Ground state of 24 particles with the Coulomb repulsion 1/r on a sphere under gravity

24 identical classical particles lie on the sphere ρ² + z² = 1, each with the energy U = 10(1 + z) (ρ is the distance from the z axis). Each of the 276 pairs adds v = 1/r, with r the straight-line distance. Enclose the lowest energy E₀ over all configurations.

Bounds are rounded outwards (lower ones down, upper ones up). Gaps come from the printed bounds.

The tangent in r² at r = 1.44 gives v ≥ 1.0416 − 0.16745r² (rounded outwards). All points lie in a ball of squared radius 1, so Σ_pairs r² ≤ 576, while U ≥ 0, and E₀ ≥ 191.

The best of 600 numerical descents (point group Cs), with its particles grouped by place on the meridian, and with distances and energies from the unrounded positions:
particles | ρ | z | azimuths φ (°) | nearest r | ΣU | Σv within
9 | 0.98 to 0.99 | −0.17 to −0.12 | 0 40 79 121 159 201 238 280 318 | 0.57 to 0.6 | 77.0841 | 30.2552
9 | 0.74 to 0.81 | −0.67 to −0.58 | 18 61 100 141 180 220 259 298 339 | 0.48 to 0.53 | 34.4873 | 37.9108
5 | 0.45 | −0.893 | 40 108 181 258 331 | 0.45 to 0.47 | 5.3422 | 15.3275
1 | 0.009 | −1 | 220 | 0.453 | 0.0004 | 0
Pairs between rows add 75.3304 (1 with 2), 36.0376 (1 with 3), 6.8780 (1 with 4), 56.4343 (2 with 3), 10.3132 (2 with 4), 10.8116 (3 with 4). The total, verified and rounded up, gives E₀ ≤ 396.213.

Let K(x, x′) = Σ_m K_m(s, s′) cos m(φ − φ′), s being the place on the meridian. If each K_m is a positive semidefinite form in a few functions of s, then Σ_ij K, with i = j included, is a sum of squares. Subtracting it and sharing the one-body terms among the pairs gives E₀ ≥ 276 min [v − 2K(x, x′) + W(x) + W(x′)] with W = [U − K(x, x)]/23. With functions adapted to the trial configuration above, a semidefinite program picks K at sampled positions, and the minimum is then bounded rigorously on small cells that cover all positions. Its dual, the relaxed optimum, is a pair distribution that no configuration need have. The table gives its (uncertified) particle count and mean z in zones cut midway between the rows above. Gaps are relative to 24a|v′(a)| = 48.3, with a = 0.497 the median nearest distance.
functions for m = 0, 1, … | relaxed optimum | lower bound | gap | seconds
5 3 1 1 | 5.03 at 0.05, 18.91 at −0.75, 0.04 at −0.88, 0.02 at −0.99 | 365.7 | 63% | 4.0
6 4 3 2 1 1 | 5.16 at −0.05, 11.77 at −0.54, 6.69 at −0.9, 0.38 at −0.99 | 386.61 | 20% | 4.3
9 6 5 5 3 2 1 1 | 8.63 at −0.17, 10.08 at −0.63, 4.49 at −0.9, 0.8 at −0.99 | 393.47 | 5.7% | 5.3
12 10 8 8 7 5 4 3 2 1 1 | 8.89 at −0.14, 8.58 at −0.61, 5.58 at −0.88, 0.95 at −1 | 395.790 | 0.88% | 11
13 12 11 10 9 8 7 6 5 4 3 1 1 | 8.69 at −0.14, 8.84 at −0.6, 5.49 at −0.88, 0.98 at −1 | 395.931 | 0.58% | 21

A harmonic costs nothing on a thin ring where its own sum vanishes. On the trial's first row of 9, the unrounded angles give Σ_ij cos m(φ − φ′) = 0.002, 0.0007, 0.004, 0.17, 0.29, 0.01, 0.01, 0.14, 78.81, 0.15, 0.03, 0.09 for m = 1 to 12. Of the best kernel's gap of 0.282 (with shares from unrounded values), 18% is the trial's Σ_ij K, led by m = 5 (7%), m = 0 (5%) and m = 4 (5%). Passing from sampled positions to whole cells loses 55%, and the rest is pairs above the minimum.

The number n of particles with z > cos(25π/32) ≈ −0.773 is 18 in the trial and 17.49 in the best kernel's relaxed optimum. Adding up the table's zones by their means would give 17.53, but the cut runs through a zone. Once n is fixed, pairs with two, one or no particles there can have separate minima. For n = 18 a new kernel gives 153 × 1.435137 + 108 × 1.434439 + 15 × 1.432062 ≥ 395.976. One more kernel is made for n = 0 to 17 together and one for n = 19 to 24 together (48 s in all), and each n takes the best bound from any kernel, the earlier ones included:
n | E, at least
0 to 7 | 396.225
8 | 396.195
9 | 396.165
10 | 396.137
11 | 396.110
12 | 396.084
13 | 396.060
14 | 396.036
15 | 396.014
16 | 395.993
17 | 395.973
18 | 395.976
19 | 396.008
20 | 396.070
21 | 396.130
22 | 396.187
23 to 24 | 396.241
Bounds above 396.213 rule out all but n = 8 to 22 for a ground state. In all, 395.973 ≤ E₀ ≤ 396.213, a gap of 0.50% against the tangent's 425%.